BHe⁶⁺ at a bond length of 3, 4dσ state: a lower bound for an excited state, by cutting at its nodes

An electron moves around two fixed nuclei on the z axis: A, of charge 5, at z = −1.5, and B, of charge 2, at z = 1.5. The boron nucleus is A, not B. The electron's distances are a from A and b from B. In atomic units, without the constant Coulomb energy between A and B,
  H = −∇²/2 + V, with V = −5/a − 2/b.
Use the prolate spheroidal coordinates λ = (a + b)/3 and μ = (a − b)/3, and let p = λ² − μ², so that λ ≥ 1, −1 ≤ μ ≤ 1 and V = 2μ/p − 14λ/(3p). The eigenfunctions with angular momentum 0 about the axis can be taken to be a function of λ times a function of μ. E is the energy of the one with one node in λ and two nodes in μ, named here by its united-atom limit. Numerically, E ≈ −1.64385 (computed). The task is to prove E ≥ −1.65 without a basis set.

On functions of λ and μ, 4.5p(H + 1.65) acts as the sum of
  L = −(λ² − 1)∂²/∂λ² − 2λ∂/∂λ + 7.425λ² − 21λ and
  M = −(1 − μ²)∂²/∂μ² + 2μ∂/∂μ + 9μ − 7.425μ².
Let F be L's eigenvalue with one node, and G be M's with two nodes. If −1.65 is replaced by a higher energy, F + G falls, because p > 0, and it vanishes at E. So the claim is that F + G ≥ 0. Numerically F ≈ −3.8827 and G ≈ 3.9492, so the two lower bounds can afford to lose 0.0665 between them.

To bound an eigenvalue with n nodes, cut the range at any n points. Vanishing there is n conditions, so by the min–max principle the eigenvalue is at least the lowest of the pieces' own lowest eigenvalues, for functions that vanish at the cuts. Nothing is lost if the cuts are at the true nodes. By Barta's inequality, a piece's lowest eigenvalue is at least the infimum of w = Lφ/φ, or Mφ/φ, for any smooth φ that is positive inside it. Take φ to be exp(−S) times a factor that vanishes at the cuts, with separate coefficients in S on each piece. Each round works on one variable, and first tries moving its cuts, if any are free to move. If there are none, or that wins back too little of the loss, it adds a term instead. The terms to try are drawn at random from a short list, with some constants sized from the computed mean of λ on its outermost piece. They are judged by the total over the pieces, since moving the cuts can share out a gain. Optimized values are only computed. The losses come from the printed numbers, as does the final percentage, which is rounded up.

A hydrogen-like 4d orbital with this energy has its radial node at r ≈ 1.65. At that distance from the axis in the midplane, λ = √(1 + 4r²/9), so first cut at λ = 1.5.
On 1 ≤ λ ≤ 1.5, with φ = (1.5 − λ) exp(−αλ),
  w = −α²(λ² − 1) + (2α − 21)λ + 7.425λ² − 2α(λ² − 1)/(1.5 − λ) + 2λ/(1.5 − λ).
The best choice is α ≈ 1.07, for which inf w ≈ −7.6.
On λ ≥ 1.5, with φ = (λ − 1.5) exp(−αλ),
  w = −α²(λ² − 1) + (2α − 21)λ + 7.425λ² + 2α(λ² − 1)/(λ − 1.5) − 2λ/(λ − 1.5).
The best choice is α ≈ 1.92, for which inf w ≈ −1.2.

First cut μ at the nodes of the united atom's spherical harmonic, μ = −0.58 and 0.58. With only μ in S, some piece has no bound (computed), so include μ² too.
On −1 ≤ μ ≤ −0.58, with φ = (−0.58 − μ) exp(−αμ − βμ²),
  w = 2β(1 − μ²) + (9 − 2α)μ − (4β + 7.425)μ² − 2α(1 − μ²)/(−0.58 − μ) − 2μ/(−0.58 − μ) − 4βμ(1 − μ²)/(−0.58 − μ) − (1 − μ²)(α + 2βμ)².
The best choice is α ≈ −0.262 and β ≈ −0.979, for which inf w ≈ −8.4.
On −0.58 ≤ μ ≤ 0.58, with φ = (0.58 + μ)(0.58 − μ) exp(−αμ − βμ²),
  w = 2β(1 − μ²) + (9 − 2α)μ − (4β + 7.425)μ² − (6μ² − 2)/((0.58 + μ)(0.58 − μ)) − 4αμ(1 − μ²)/((0.58 + μ)(0.58 − μ)) − 8βμ²(1 − μ²)/((0.58 + μ)(0.58 − μ)) − (1 − μ²)(α + 2βμ)².
The best choice is α ≈ 0.476 and β ≈ −0.421, for which inf w ≈ 4.5.
On 0.58 ≤ μ ≤ 1, with φ = (μ − 0.58) exp(−αμ − βμ²),
  w = 2β(1 − μ²) + (9 − 2α)μ − (4β + 7.425)μ² + 2α(1 − μ²)/(μ − 0.58) + 2μ/(μ − 0.58) + 4βμ(1 − μ²)/(μ − 0.58) − (1 − μ²)(α + 2βμ)².
The best choice is α ≈ −0.680 and β ≈ −0.087, for which inf w ≈ 8.0.

Round 1. The bounds lose 3.7 on F and 12 on G, so work on G. The lowest piece is −1 ≤ μ ≤ −0.58. A piece's level rises as it shrinks, so adjust the cuts numerically, towards equal bounds. Rounded, the new cuts are at μ = −0.858 and −0.117, and inf w on the pieces is 3.843, 3.840 and 3.849.

Round 2. The bounds lose 3.7 on F and 0.11 on G, so work on F. The lowest piece is 1 ≤ λ ≤ 1.5. A piece's level rises as it shrinks, so adjust the cut numerically, towards equal bounds. Rounded, the new cut is at λ = 1.327, and inf w on the pieces is −4.40 and −4.41.

Round 3. The bounds lose 0.53 on F and 0.11 on G, so work on F. An attempt to move the cut gains little. The piece whose bound is furthest below its own computed level is λ ≥ 1.327, where the best S is about 2.02λ, for which w is 1.66, −3.13, −4.40, 0.57 and 37.66 at λ = 1.4, 1.6, 2.1, 3.2 and 5.5. Try another term in S:
  term | inf w on each piece
  1/(3 + λ) | −4.31, −3.66
  λ² | −4.31, −4.41
  1/λ | −4.31, −3.78
On the unbounded piece, λ² or λ³ would send w to −∞, so neither is ever used there, and the last entry in such a row is just the old bound.
Keep 1/(3 + λ), which has the highest total, so that S = αλ + β/(3 + λ).

Round 4. The bounds lose 0.43 on F and 0.11 on G, so work on F. The lowest piece is 1 ≤ λ ≤ 1.327. A piece's level rises as it shrinks, so adjust the cut numerically, towards equal bounds. Rounded, the new cut is at λ = 1.3137, and inf w on the pieces is −3.916 and −3.915.

Round 5. The bounds lose 0.033 on F and 0.11 on G, so work on G. An attempt to move the cuts gains little. The piece whose bound is furthest below its own computed level is −0.117 ≤ μ ≤ 1, where the best S is about 0.658μ − 0.45μ², for which w is 73.09, 4.39, 3.86, 3.91 and 3.90 at μ = −0.1, 0.2, 0.4, 0.7 and 0.9. Try another term in S:
  term | inf w on each piece
  ln(2 − μ) | 3.849, 3.924, 3.912
  1/(2 − μ) | 3.849, 3.922, 3.906
  μ³ | 3.848, 3.923, 3.932
Keep μ³, which has the highest total, so that S = αμ + βμ² + γμ³.

Round 6. The bounds lose 0.033 on F and 0.10 on G, so work on G. The lowest piece is −1 ≤ μ ≤ −0.858. A piece's level rises as it shrinks, so adjust the cuts numerically, towards equal bounds. Rounded, the new cuts are at μ = −0.85855 and −0.11916, and inf w on the pieces is 3.9249, 3.9260 and 3.9256.

Round 7. The bounds lose 0.033 on F and 0.024 on G, so work on F. An attempt to move the cut gains little. The piece whose bound is furthest below its own computed level is λ ≥ 1.3137, where the best S is about 2.63049λ + 14.64/(3 + λ), for which w is −3.387, −3.833, −3.913, −3.751 and −3.907 at λ = 1.4, 1.6, 2, 3.2 and 5.5. Try another term in S:
  term | inf w on each piece
  ln(λ) | −3.9126, −3.8613
  ln(1 + λ) | −3.9125, −3.9121
  λ² | −3.9126, −3.9154
  ln(3 + λ) | −3.9126, −3.8691
Keep ln(λ), which has the highest total, so that S = αλ + β/(3 + λ) + γ ln(λ).

The bounds are now about −3.9126 and 3.9249, whose sum is safely positive. So it is enough to prove F ≥ −3.92 and G ≥ 3.92. On each piece, try subsets of the terms, and keep the fewest that leave room for rounding. Round their coefficients one at a time, optimizing the rest again. With these rounded coefficients, each piece's inequality is one for a polynomial on an interval, and is proved by Bernstein subdivision:
  1 ≤ λ ≤ 1.3137: φ = (1.3137 − λ) exp(−S) with S = 2.83λ + 19/(3 + λ) gives w ≥ −3.92
  λ ≥ 1.3137: φ = (λ − 1.3137) exp(−S) with S = 2.629λ + 14.6/(3 + λ) gives w ≥ −3.92
  −1 ≤ μ ≤ −0.85855: φ = (−0.85855 − μ) exp(−S) with S = 5.505μ + 1.95μ² + 0.5μ³ gives w ≥ 3.92
  −0.85855 ≤ μ ≤ −0.11916: φ = (0.85855 + μ)(−0.11916 − μ) exp(−S) with S = 1.3762μ − 0.421μ² − 0.084μ³ gives w ≥ 3.92
  −0.11916 ≤ μ ≤ 1: φ = (0.11916 + μ) exp(−S) with S = 0.35μ − 0.09μ² − 0.16μ³ gives w ≥ 3.92
Hence F + G ≥ 0, and E ≥ −1.65, which is within 0.38% of the computed E.